Flux 0 or π in the Hubbard model on a chain with triangles, four-rings and four sites per cell

Spin-½ electrons move on an infinite one-dimensional lattice with sites A, B, C and D in each cell. Each cell's bonds, with the far end's cell offset in brackets, are of five types:
  α: A–B, A–D
  β: A–C
  γ: B–D
  δ: A–A(1)
  ζ: C–C(1)
Coordination numbers are 5 for A, 2 for B and D, and 3 for C.

  H = −Σ_bonds t T_ij + Σ_sites U d_i,

with T_ij = Σ_σ (c†_iσ c_jσ + h.c.), n_i = n_i↑ + n_i↓ and d_i = n_i↑ n_i↓. Here t = 1 and U = 10. In a second model t has the opposite sign on A–D and C–C(1), in every cell. Which has the lower ground-state energy per site e, at n = 1/4, 1/2, 1, 5/4 and 3/2 electrons per site?

Bounds are rounded outwards (lower ones down, upper ones up). Gaps come from the printed numbers.

Only the product of signs around a ring matters. The mean diagonal element of the k-th power of the matrix −t_ij sums closed walks of k steps. For k = 2 to 5 it is 3, −1.5, 20 and −15 in the first model, and 3, 1.5, 16 and 15 in the second, so rings of three sites tell them apart.

Lower bounds come from Anderson's argument. In a symmetry-averaged state equivalent terms have equal means, so one cell of H − μ Σ n_i has the same mean as any cluster operator h with the same total coefficient for each type of term. That mean is at least the lowest level of h over all particle numbers, or the sum of these if several clusters share h. The equivalent sites are B ~ D. In the second model the symmetries may change signs of c, so within a type a hopping on a reversed bond counts with a minus sign. The coefficients are optimized on the sites A0 B0 C0 D0 (I) and A0 C0 A1 C1 (II), and then on A0 C0 A1 B1 C1 D1 A2 C2, there with T_ij and S_i·S_j allowed on further pairs (S_i the spin at i), in 6 s a point. Sites are named by position, so B1 is site B of cell 1. Upper bounds are from matrix-product states of bond dimension up to 56. The gap between the two is given relative to the energy that the upper bound gains over uncorrelated sites, filled at random so as to minimize just the on-site terms.

For the first model at n = 1, with sites numbered from 1 as listed, the coefficients on four sites, at μ = 4, round to
  h on I = −2(T_12 + T_14)/2 − 0.06 T_13 − T_24 + 1.28 d_1 + 20(d_2 + d_4)/2 − 0.64 n_1 − 8(n_2 + n_4)/2.
  h on II = −0.94(T_12 + T_34)/2 − T_13 − T_24 + 8.72(d_1 + d_3)/2 + 10(d_2 + d_4)/2 − 3.36(n_1 + n_3)/2 − 4(n_2 + n_4)/2.
With 0, 1, 2, … electrons the lowest levels are about 0.00, −5.42, −9.27, −9.581, −9.582, −9.581, −8.58, −3.00, 4.00 on I; 0.00, −3.34, −6.14, −7.69, −8.890, −6.69, −4.14, −0.34, 4.00 on II. The proved minima give e ≥ [−9.5822 − 8.8897 + 4 × 4]/4 ≥ −0.618.

For the second, the coefficients on four sites, at μ = 6, round to
  h on I = −T_12 + T_14 − 0.14 T_13 − T_24 + 1.18 d_1 + 10 d_2 + 10 d_4 − 0.01 d_3 − 0.59 n_1 − 6 n_2 − 6 n_4 + 0.01 n_3.
  h on II = −0.86(T_12 + T_34)/2 − T_13 + T_24 + 8.82(d_1 + d_3)/2 + 10.01(d_2 + d_4)/2 − 5.41(n_1 + n_3)/2 − 6.01(n_2 + n_4)/2.
The levels are about 0.00, −7.00, −12.58, −13.551, −13.548, −13.541, −13.25, −9.40, −3.99 on I; 0.00, −4.08, −7.89, −10.66, −13.028, −11.67, −9.90, −7.09, −4.01 on II. The proved minima give e ≥ [−13.5513 − 13.0283 + 6 × 4]/4 ≥ −0.645. A separate certificate, not shown, has less rounded coefficients, and its own minima over all particle numbers give −0.644.

The table's other lower bounds, including all those on 8 sites, come from separate certificates that are not shown. Unless stated otherwise, what follows uses the better lower bound in each row.
n | model | lower bound, 4 sites | lower bound, 8 sites | upper bound | uncorrelated sites | gap
1/4 | first | −0.797 | −0.725 | −0.658 | 0 | 10%
1/4 | second | −0.637 | −0.562 | −0.510 | 0 | 10%
1/2 | first | −1.248 | −0.988 | −0.911 | 0 | 8.5%
1/2 | second | −0.937 | −0.813 | −0.755 | 0 | 7.7%
1 | first | −0.618 | −0.362 | −0.321 | 0 | 13%
1 | second | −0.644 | −0.373 | −0.340 | 0 | 9.7%
5/4 | first | 1.488 | 1.679 | 1.763 | 2.500 | 11%
5/4 | second | 1.323 | 1.582 | 1.654 | 2.500 | 8.5%
3/2 | first | 3.996 | 4.169 | 4.218 | 5.000 | 6.3%
3/2 | second | 3.839 | 3.989 | 4.062 | 5.000 | 7.8%

The second energy minus the first lies, at
  n = 1/4: between −0.562 + 0.658 = 0.096 and −0.510 + 0.725 = 0.215, so the first model is lower.
  n = 1/2: between −0.813 + 0.911 = 0.098 and −0.755 + 0.988 = 0.233, so the first model is lower.
  n = 1: between −0.373 + 0.321 = −0.052 and −0.340 + 0.362 = 0.022, so these bounds do not decide. The trial energies differ by −0.019.
  n = 5/4: between 1.582 − 1.763 = −0.181 and 1.654 − 1.679 = −0.025, so the second model is lower.
  n = 3/2: between 3.989 − 4.218 = −0.229 and 4.062 − 4.169 = −0.107, so the second model is lower.
The 4-site bounds already decide n = 1/4. By continuity the two energies cross between n = 1/2 and 5/4.